Exact dimer ground states of a spin-(1, 1, ½, ½) chain with two dimers per cell

Each cell n ∈ ℤ has spins aₙ, bₙ, cₙ and dₙ of lengths 1, 1, ½ and ½ (ħ = 1), in that order. With Tₙ = aₙ + bₙ and Uₙ = cₙ + dₙ,

H = D + λV, D = Σₙ [0.5 Tₙ² + Uₙ²], V = Σₙ [cₙ·Tₙ + aₙ₊₁·Uₙ].

Singlets on these dimers have energy 0. Bracket the range −λ₋ ≤ λ ≤ λ₊ in which no state is lower.

Bounds are rounded outwards (lower ones down, upper ones up), but values after ≈ are rounded to the nearest. Percentages come from the printed bounds.

If C is a spin, or a sum of spins, outside a dimer of total spin T, and has length at most ℓ, then −r T²/2 ≤ C·T ≤ ℓ T²/2, with r = 1 for ℓ = ½ and ℓ + 1 otherwise, the triplet being the worst case. H ≥ 0 as long as each dimer's term in D pays for its terms in λV.

For λ > 0, the terms of V, grouped by dimer, obey cₙ·Tₙ ≥ −Tₙ²/2 and aₙ₊₁·Uₙ ≥ −2 Uₙ²/2, so λ₊ ≥ 1. H is also the sum of the translates of

0.5 T₂² + 0.5 U₁² + 0.5 U₂² + λ[c₂·T₂ + 0.6 a₂·U₁ + 0.4 a₃·U₂],

which on c₁…a₃ first turns negative at |λ| = 1.2126 for total spin 0, 1.1991 for 1, 1.3627 for 2 and 2.0152 for 3 (and no sooner for any other), so λ₊ ≥ 1.199.

Any state with ⟨λV⟩ < 0 wins once |λ| > ⟨D⟩/|⟨V⟩|. Trial states that gained little or nothing are left out. As a product state that repeats every two cells, couple b₁ with c₁ to total spin ½, pointing up, so that ⟨b₁·c₁⟩ = −1, ⟨bᶻ₁⟩ = 2/3 and ⟨cᶻ₁⟩ = −1/6; couple d₁ + b₂ (spin 3/2) with a₂ to total spin ½, pointing up, so that ⟨d₁·a₂⟩ = −5/6, ⟨a₂·b₂⟩ = −5/3, ⟨dᶻ₁⟩ = 5/18, ⟨bᶻ₂⟩ = 5/9 and ⟨aᶻ₂⟩ = −1/3; couple c₂ + d₂ (spin 1) with a₃ to a singlet, so that, for example, ⟨c₂·a₃⟩ = −1. Per cell this has ⟨D⟩ = 155/54 and ⟨V⟩ = −17/9, so λ₊ ≤ 155/102 ≈ 1.5196. The best state of a finite run, with singlets elsewhere, gives λ₊ ≤ 1.4315 on a₁…b₂ (total spin 1), 1.3634 on a₁…d₂ (0) and 1.3385 on c₁…d₃ (1). Matrix-product states of bond dimension χ give λ₊ ≤ 2.6040/2.0327 ≤ 1.2811 (χ = 4), 2.2837/1.8682 ≤ 1.2225 (χ = 8) and 2.1190/1.7382 ≤ 1.2191 (χ = 16). Sharing each term among its copies in a cluster, equally or optimally, gives these lower bounds on λ₊:

best cluster tried of each length | equal shares | optimized | short of 1.2191 by | time
c₁…c₂ | 0.9999 | 0.9999 | 18% | 0.03 s
c₁…d₂ | 0.917 | 1.1639 | 4.5% | 0.03 s
c₁…a₃ | 0.9999 | 1.199 | 1.6% | 0.05 s
b₁…a₃ | 0.9999 | 1.199 | 1.6% | 0.1 s
c₁…c₃ | 0.9999 | 1.203 | 1.3% | 0.6 s
c₁…d₃ | 1.021 | 1.204 | 1.2% | 3 s

So 1.204 ≤ λ₊ ≤ 1.2191. The lower bound comes from the row c₁…d₃, and the upper from the state with χ = 16, by separate certificates that are not printed.

For λ < 0, the terms of −V, grouped by dimer, obey −cₙ·Tₙ ≥ −(1/2) Tₙ²/2 and −aₙ₊₁·Uₙ ≥ −Uₙ²/2, so λ₋ ≥ 2.

As a product state that repeats every cell, couple d₁ + a₂ (spin 3/2) with b₂ to total spin ½, pointing up, so that ⟨d₁·b₂⟩ = −5/6, ⟨a₂·b₂⟩ = −5/3, ⟨dᶻ₁⟩ = 5/18, ⟨aᶻ₂⟩ = 5/9 and ⟨bᶻ₂⟩ = −1/3; point c₁ up. Per cell this has ⟨D⟩ = 19/9 and ⟨V⟩ = 8/9, so λ₋ ≤ 19/8 ≈ 2.3750. Finite runs give λ₋ ≤ 2.2421 on c₁…d₂ (total spin 1), 2.1461 on c₁…b₃ (1) and 2.1209 on c₁…d₃ (1). Matrix-product states give λ₋ ≤ 2.3574/1.1478 ≤ 2.0539 (χ = 8) and 2.2682/1.1061 ≤ 2.0507 (χ = 16). Clusters give these lower bounds on λ₋:

best cluster tried of each length | equal shares | optimized | short of 2.0507 by | time
c₁…c₂ | 1.9999 | 1.9999 | 2.5% | 0.02 s
c₁…d₂ | 1.299 | 2.021 | 1.4% | 0.03 s
a₁…c₂ | 1.9999 | 2.029 | 1.1% | 0.06 s
d₁…c₃ | 1.9999 | 2.029 | 1.1% | 0.2 s
c₁…c₃ | 1.9999 | 2.040 | 0.52% | 0.6 s
b₁…c₃ | 1.9999 | 2.040 | 0.52% | 5 s

So 2.04 ≤ λ₋ ≤ 2.0507. The lower bound comes from the row c₁…c₃, and the upper from the state with χ = 16, by separate certificates that are not printed.